Weighted Anderson clusters for the spin-½ Heisenberg orthogonal-dimer chain

Each cell n ∈ ℤ has spins aₙ, bₙ, cₙ and dₙ of length ½ (ħ = 1), and

H = Σₙ [aₙ·bₙ + aₙ·cₙ + bₙ·dₙ + cₙ·dₙ + 0.25 (bₙ·cₙ + dₙ·aₙ₊₁)].

Bound the ground-state energy per cell, e, by sharing each coupling among its copies in a finite cluster, equally and then optimally.

Gaps come from the printed, rounded bounds.

If the translates of K add up to H, then e is at least K's lowest level. All bounds are verified and rounded outwards. On the consecutive sites a₁, b₁, c₁, d₁, a₂ (written a₁…a₂), equal shares give

K = a₁·b₁ + a₁·c₁ + b₁·d₁ + c₁·d₁ + (1/4) (b₁·c₁ + d₁·a₂).

The sectors of K begin at −1.94824 for total spin ½ (5 multiplets), −0.911 for 3/2 (4) and 1.125 for 5/2 (1). The lowest is a root of 512λ³ + 1472λ² + 888λ − 71. So e ≥ −1.9483.

On a₁…a₃, equal shares give

K = (1/2) (a₁·b₁ + a₂·b₂ + a₁·c₁ + a₂·c₂ + b₁·d₁ + b₂·d₂ + c₁·d₁ + c₂·d₂) + (1/8) (b₁·c₁ + b₂·c₂ + d₁·a₂ + d₂·a₃).

The sectors of K begin at −1.94532 for total spin ½ (42 multiplets), −1.462 for 3/2 (48), −0.919 for 5/2 (27), 0.079 for 7/2 (8) and 1.125 for 9/2 (1). So e ≥ −1.9454.

The lowest multiplet has ⟨b₁·d₁⟩ = −0.499 and ⟨b₂·d₂⟩ = −0.495; ⟨c₁·d₁⟩ = −0.499 and ⟨c₂·d₂⟩ = −0.495; ⟨d₁·a₂⟩ = −0.040 and ⟨d₂·a₃⟩ = −0.090. To first order, moving part of a positive coupling to a copy with a higher mean raises the level. Optimizing and rounding gives

K = 0.02 a₁·b₁ + 0.98 a₂·b₂ + 0.02 a₁·c₁ + 0.98 a₂·c₂ + 0.34 b₁·d₁ + 0.66 b₂·d₂ + 0.34 c₁·d₁ + 0.66 c₂·d₂ + 0.125 b₁·c₁ + 0.125 b₂·c₂ + 0.16 d₁·a₂ + 0.09 d₂·a₃.

The sectors of K begin at −1.942622 for total spin ½, −1.916 for 3/2, −1.408 for 5/2, −0.616 for 7/2 and 1.125 for 9/2. So e ≥ −1.94263. This cluster's −1.94261 in the table below uses the shares before rounding.

Matrix-product states of bond dimension χ give e ≤ −1.626 (χ = 2), −1.94223 (χ = 4) and −1.942393 (χ = 8 to 48). For 14 of the 34 clusters tried, picked by their results, the table has the lower bound with equal shares, that level's total spin, and the bound with optimized shares. A gap is the distance to −1.942393 as a fraction of |e| ≈ 1.942393.

cluster | spins | states | equal shares | total spin | gap | optimized | gap | time
a₁…a₂ | 5 | 32 | −1.9483 | ½ | 0.30% | −1.9483 | 0.30% | 0.01 s
d₁…a₃ | 6 | 64 | −1.9437 | 1 | 0.067% | −1.9437 | 0.067% | 0.01 s
a₁…c₂ | 7 | 128 | −1.9445 | ½ | 0.11% | −1.9437 | 0.067% | 0.03 s
b₁…a₃ | 8 | 256 | −1.9460 | 0 | 0.19% | −1.9437 | 0.067% | 0.04 s
a₁…a₃ | 9 | 512 | −1.9454 | ½ | 0.15% | −1.94261 | 0.011% | 0.09 s
b₁…b₃ | 9 | 512 | −2.108 | ½ | 8.5% | −1.94331 | 0.047% | 0.1 s
c₁…c₃ | 9 | 512 | −2.108 | ½ | 8.5% | −1.94331 | 0.047% | 0.1 s
d₁…d₃ | 9 | 512 | −1.9454 | ½ | 0.15% | −1.94261 | 0.011% | 0.1 s
b₁…c₃ | 10 | 1024 | −1.94282 | 1 | 0.022% | −1.94263 | 0.012% | 0.05 s
d₁…a₄ | 10 | 1024 | −1.94333 | 0 | 0.048% | −1.94255 | 0.0081% | 0.09 s
a₁…c₃ | 11 | 2048 | −1.9436 | ½ | 0.062% | −1.942491 | 0.0050% | 0.2 s
b₁…a₄ | 12 | 4096 | −1.9437 | 1 | 0.067% | −1.942452 | 0.0030% | 0.4 s
a₁…a₄ | 13 | 8192 | −1.9444 | ½ | 0.10% | −1.942442 | 0.0025% | 0.6 s
d₁…a₅ | 14 | 16384 | −1.94326 | 1 | 0.045% | −1.942425 | 0.0016% | 3 s

So −1.942425 ≤ e ≤ −1.942393. The lower bound comes from the row d₁…a₅, by a separate certificate that is not printed. On a₁…c₃ optimizing gains 0.001109. With the rest kept equal, reweighting aₙ·bₙ, aₙ·cₙ, bₙ·dₙ and cₙ·dₙ alone recovers over 99.9% of the unrounded gain; bₙ·cₙ and dₙ·aₙ₊₁ alone, 0.1% (separate gains need not add up).

On d₁…a₅, the rounded shares below, listed from left to right, prove e ≥ −1.942435. This cluster's −1.942425 in the table above uses the shares before rounding. At the optimum, some state of the lowest level gives all copies of a term one mean. The means are uncertified.

term | copies' means at equal shares | new shares | common mean at the optimum | trial state
aₙ·bₙ | −0.50, −0.50, −0.50 | 0.16, 0.51, 0.33 | −0.499 | −0.499
aₙ·cₙ | −0.50, −0.50, −0.50 | 0.16, 0.51, 0.33 | −0.499 | −0.499
bₙ·dₙ | −0.50, −0.50, −0.50 | 0.33, 0.51, 0.16 | −0.499 | −0.499
cₙ·dₙ | −0.50, −0.50, −0.50 | 0.33, 0.51, 0.16 | −0.499 | −0.499
bₙ·cₙ | 0.25, 0.25, 0.25 | 0.08, 0.09, 0.08 | 0.250 | 0.250
dₙ·aₙ₊₁ | −0.07, −0.03, −0.03, −0.07 | 0.02, 0.1, 0.11, 0.02 | −0.040 | −0.040

Periodic rings have the uncertified energies per cell −1.9437 for 2 cells (below [−1.942425, −1.942393]), −1.942350 for 3 (above) and −1.942396 for 4 (inside).